Where Temple's bound loses for ¹Σ⁺, ³Σ⁺ and ³Π in OBe¹⁰⁺ at R = 0.3 bohr

Two electrons move in the continuum around fixed nuclei: O and Be are a distance R apart, where R = 0.3. In atomic units Ĥ = h₁ + h₂ + 1/r₁₂, with h = −∇²/2 − 8/r_O − 4/r_Be. Energies omit the nuclear repulsion, 32/0.3 ≈ 106.667. The point group is C∞v, of whose rotations about the z axis only multiples of 45° are used to sort the states. In each of the sectors ¹Σ⁺ (totally symmetric), ³Σ⁺ and ³Π (transforming like x), the levels are E₀ ≤ E₁ ≤ …, with each multiplet counted once. How is a trial function's residual spread over kinetic energy, and what does weighting it gain?

Bounds are rounded outwards (lower ones and ρ down, upper ones up), and gaps and percentages come from the printed numbers. Gaps, w and w·m are rounded up, and shares of ‖r‖² down.

Certified lower bounds on the levels of h include −45.961 (1σ), −21.970 (2σ), −16.013 (1π), −14.027 (3σ), −8.872 (4σ), −8.116 (2π) and −7.409 (3π). Their sums bound the levels of Ĥ, as the repulsion is positive. Bazley's projection, 1/r₁₂ ≥ (Q r₁₂ Q)⁻¹ with Q spanned by the pairs of 38 orbitals, restores part of it:

sector | some low configurations without repulsion | Bazley's E₀ ≥ | Bazley's E₁ ≥
¹Σ⁺ | (1σ)² −91.922, 1σ 2σ −67.931, 1σ 3σ −59.988 | −87.462 | −64.714
³Σ⁺ | 1σ 2σ −67.931, 1σ 3σ −59.988, 1σ 4σ −54.833 | −65.510 | −58.266
³Π | 1σ 1π −61.974, 1σ 2π −54.077, 1σ 3π −53.370 | −59.862 | −52.826

For a normalized ψ of K symmetrized correlated Gaussians, λ = ⟨Ĥ⟩ is an upper bound and r = (Ĥ − λ)ψ is the residual. If λ < ρ ≤ E₁, then (Ĥ − E₀)(Ĥ − ρ) ≥ 0, which gives Temple's E₀ ≥ λ − ‖r‖²/(ρ − λ). Even with half its kinetic energy, h is certified to stay above −79. So with T the electrons' kinetic energy and any s > 0, Ĥ + c ≥ (T + s)/2 for c = 158 + s/2. Dividing the product by Ĥ + c discounts the residual's short wavelengths, and gives the weighted bound E₀ ≥ λ − μ(ρ + c)/(ρ − λ) for a certified μ ≥ 2⟨r|(T + s)⁻¹|r⟩. Both norms are rounded up far enough to cover the rounding of λ.

Both norms come from m(t) = ⟨r|exp(−tT)|r⟩, in which kinetic energies above about 1/t are damped: ‖r‖² = m(0), and μ must be at least 2∫exp(−st)m(t)dt over t > 0. That integrand is convex, so trapezoids overestimate it, and any μ ≥ Σ w·m will do. The weight w is exp(−st) times the lengths of the intervals beside t, with 2/s for the unbounded one. Each sector's first table has m for several bases, and that sum for the largest, all rounded up. Its second compares some smaller bases' gaps with their error, estimated by the height δ of their λ above the best one.

¹Σ⁺ has ρ = −64.72, s = 50 and c = 183:

t | m, K = 16 | m, K = 64 | m, K = 256 | w | w·m
0 | 419 | 51.8 | 16.1 | 1.00×10⁻⁸ | 1.61×10⁻⁷
1×10⁻⁸ | not computed | not computed | 4.14 | 5.00×10⁻⁸ | 2.07×10⁻⁷
5×10⁻⁸ | not computed | not computed | 0.783 | 1.90×10⁻⁷ | 1.49×10⁻⁷
2×10⁻⁷ | not computed | not computed | 0.147 | 9.50×10⁻⁷ | 1.40×10⁻⁷
1×10⁻⁶ | not computed | 4.76 | 0.0325 | 4.80×10⁻⁶ | 1.56×10⁻⁷
5×10⁻⁶ | not computed | 1.85 | 0.00938 | 1.90×10⁻⁵ | 1.79×10⁻⁷
2×10⁻⁵ | 63.8 | 0.689 | 0.00393 | 9.50×10⁻⁵ | 3.74×10⁻⁷
0.0001 | 23.1 | 0.189 | 0.00160 | 0.000478 | 7.65×10⁻⁷
0.0005 | 6.57 | 0.0463 | 0.000545 | 0.00186 | 1.02×10⁻⁶
0.002 | 1.65 | 0.0121 | 0.000138 | 0.00860 | 1.19×10⁻⁶
0.01 | 0.236 | 0.00157 | 1.07×10⁻⁵ | 0.0292 | 3.13×10⁻⁷

The sum is at most 4.66×10⁻⁶. With μ = 4.66×10⁻⁶ and λ = −87.0515247 the gap is 4.66×10⁻⁶·118.28/22.3315247 ≤ 0.0000247, against Temple's 16.1/22.3315247 ≤ 0.721. So E₀ ∈ [−87.0515494, −87.0515247].

K | λ | δ | ‖r‖² | μ | Temple gap/δ | weighted gap/δ
4 | −86.463 | 0.589 | 1390 | 1.17 | 109 | 11
8 | −86.921 | 0.131 | 961 | 0.314 | 330 | 13
16 | −87.027 | 0.0245 | 419 | 0.0589 | 767 | 13
32 | −87.0490 | 0.00252 | 192 | 0.00673 | 3412 | 14
64 | −87.05134 | 0.000185 | 51.8 | 0.000503 | 12538 | 14

³Σ⁺ has ρ = −58.27, s = 50 and c = 183:

t | m, K = 16 | m, K = 64 | m, K = 256 | w | w·m
0 | 479 | 87.2 | 17.6 | 2.00×10⁻⁷ | 3.52×10⁻⁶
2×10⁻⁷ | not computed | not computed | 0.699 | 1.00×10⁻⁶ | 6.99×10⁻⁷
1×10⁻⁶ | not computed | 22.0 | 0.172 | 4.80×10⁻⁶ | 8.26×10⁻⁷
5×10⁻⁶ | not computed | 7.51 | 0.0547 | 1.90×10⁻⁵ | 1.04×10⁻⁶
2×10⁻⁵ | 168 | 2.68 | 0.0221 | 9.50×10⁻⁵ | 2.10×10⁻⁶
0.0001 | 65.2 | 0.685 | 0.00860 | 0.000478 | 4.12×10⁻⁶
0.0005 | 18.3 | 0.189 | 0.00297 | 0.00186 | 5.53×10⁻⁶
0.002 | 5.32 | 0.0563 | 0.000761 | 0.00860 | 6.55×10⁻⁶
0.01 | 0.733 | 0.00683 | 7.52×10⁻⁵ | 0.0292 | 2.20×10⁻⁶

The sum is at most 2.66×10⁻⁵. With μ = 2.66×10⁻⁵ and λ = −65.461945 the gap is 2.66×10⁻⁵·124.73/7.191945 ≤ 0.000462, against Temple's 17.6/7.191945 ≤ 2.45. So E₀ ∈ [−65.462407, −65.461945].

K | λ | δ | ‖r‖² | μ | Temple gap/δ | weighted gap/δ
2 | −62.039 | 3.42 | 1550 | 4.23 | 120 | 41
4 | −63.973 | 1.49 | 1350 | 2.48 | 159 | 36
8 | −65.021 | 0.441 | 873 | 0.830 | 293 | 35
16 | −65.388 | 0.0739 | 479 | 0.159 | 911 | 38

³Π has ρ = −52.83, s = 50 and c = 183 (its Gaussians also reach ³Φ, which Bazley's bound puts above −49.760):

t | m, K = 16 | m, K = 64 | m, K = 256 | w | w·m
0 | 257 | 49.5 | 17.2 | 2.00×10⁻⁷ | 3.44×10⁻⁶
2×10⁻⁷ | not computed | not computed | 1.38 | 1.00×10⁻⁶ | 1.38×10⁻⁶
1×10⁻⁶ | not computed | 6.49 | 0.425 | 4.80×10⁻⁶ | 2.04×10⁻⁶
5×10⁻⁶ | not computed | 2.34 | 0.114 | 1.90×10⁻⁵ | 2.17×10⁻⁶
2×10⁻⁵ | 47.6 | 0.942 | 0.0448 | 9.50×10⁻⁵ | 4.26×10⁻⁶
0.0001 | 16.7 | 0.314 | 0.0175 | 0.000478 | 8.37×10⁻⁶
0.0005 | 4.81 | 0.0932 | 0.00601 | 0.00186 | 1.12×10⁻⁵
0.002 | 1.44 | 0.0293 | 0.00190 | 0.00860 | 1.64×10⁻⁵
0.01 | 0.232 | 0.00491 | 0.000305 | 0.0292 | 8.91×10⁻⁶

The sum is at most 5.82×10⁻⁵. With μ = 5.82×10⁻⁵ and λ = −59.80374 the gap is 5.82×10⁻⁵·130.17/6.97374 ≤ 0.00109, against Temple's 17.2/6.97374 ≤ 2.47. So E₀ ∈ [−59.80483, −59.80374].

K | λ | δ | ‖r‖² | μ | Temple gap/δ | weighted gap/δ
1 | −54.722 | 5.08 | 1140 | 7.20 | 119 | 98
2 | −58.154 | 1.65 | 1150 | 2.44 | 131 | 36
4 | −59.162 | 0.642 | 813 | 1.03 | 200 | 33
8 | −59.669 | 0.135 | 502 | 0.242 | 544 | 34
16 | −59.782 | 0.0217 | 257 | 0.0459 | 1704 | 40

At most 2.72 m(t) of ‖r‖² can lie at kinetic energies T < 1/t, so the rest lies higher. That share is shown for the largest basis, using a lower bound on its ‖r‖². The table also gives the factors by which the error and the two norms fall as K grows, and the enclosure's width relative to the ionization energy (the ion's ground energy, from a separate trial function, less this level's upper bound: −45.956 + 87.051 = 41.095 for ¹Σ⁺, −45.956 + 65.461 = 19.505 for ³Σ⁺, −45.956 + 59.803 = 13.847 for ³Π).

sector | share of ‖r‖² | K | δ falls by | μ by | ‖r‖² by | width | seconds for the largest basis
¹Σ⁺ | 1 − 2.72·0.783/16.0 ≥ 86% at T > 20000000 | 16 → 64 | 132 | 117 | 8.1 | 0.000060% | 22
³Σ⁺ | 1 − 2.72·0.699/17.5 ≥ 89% at T > 5000000 | 4 → 16 | 20 | 16 | 2.8 | 0.0024% | 22
³Π | 1 − 2.72·1.38/17.1 ≥ 78% at T > 5000000 | 4 → 16 | 30 | 22 | 3.2 | 0.0079% | 32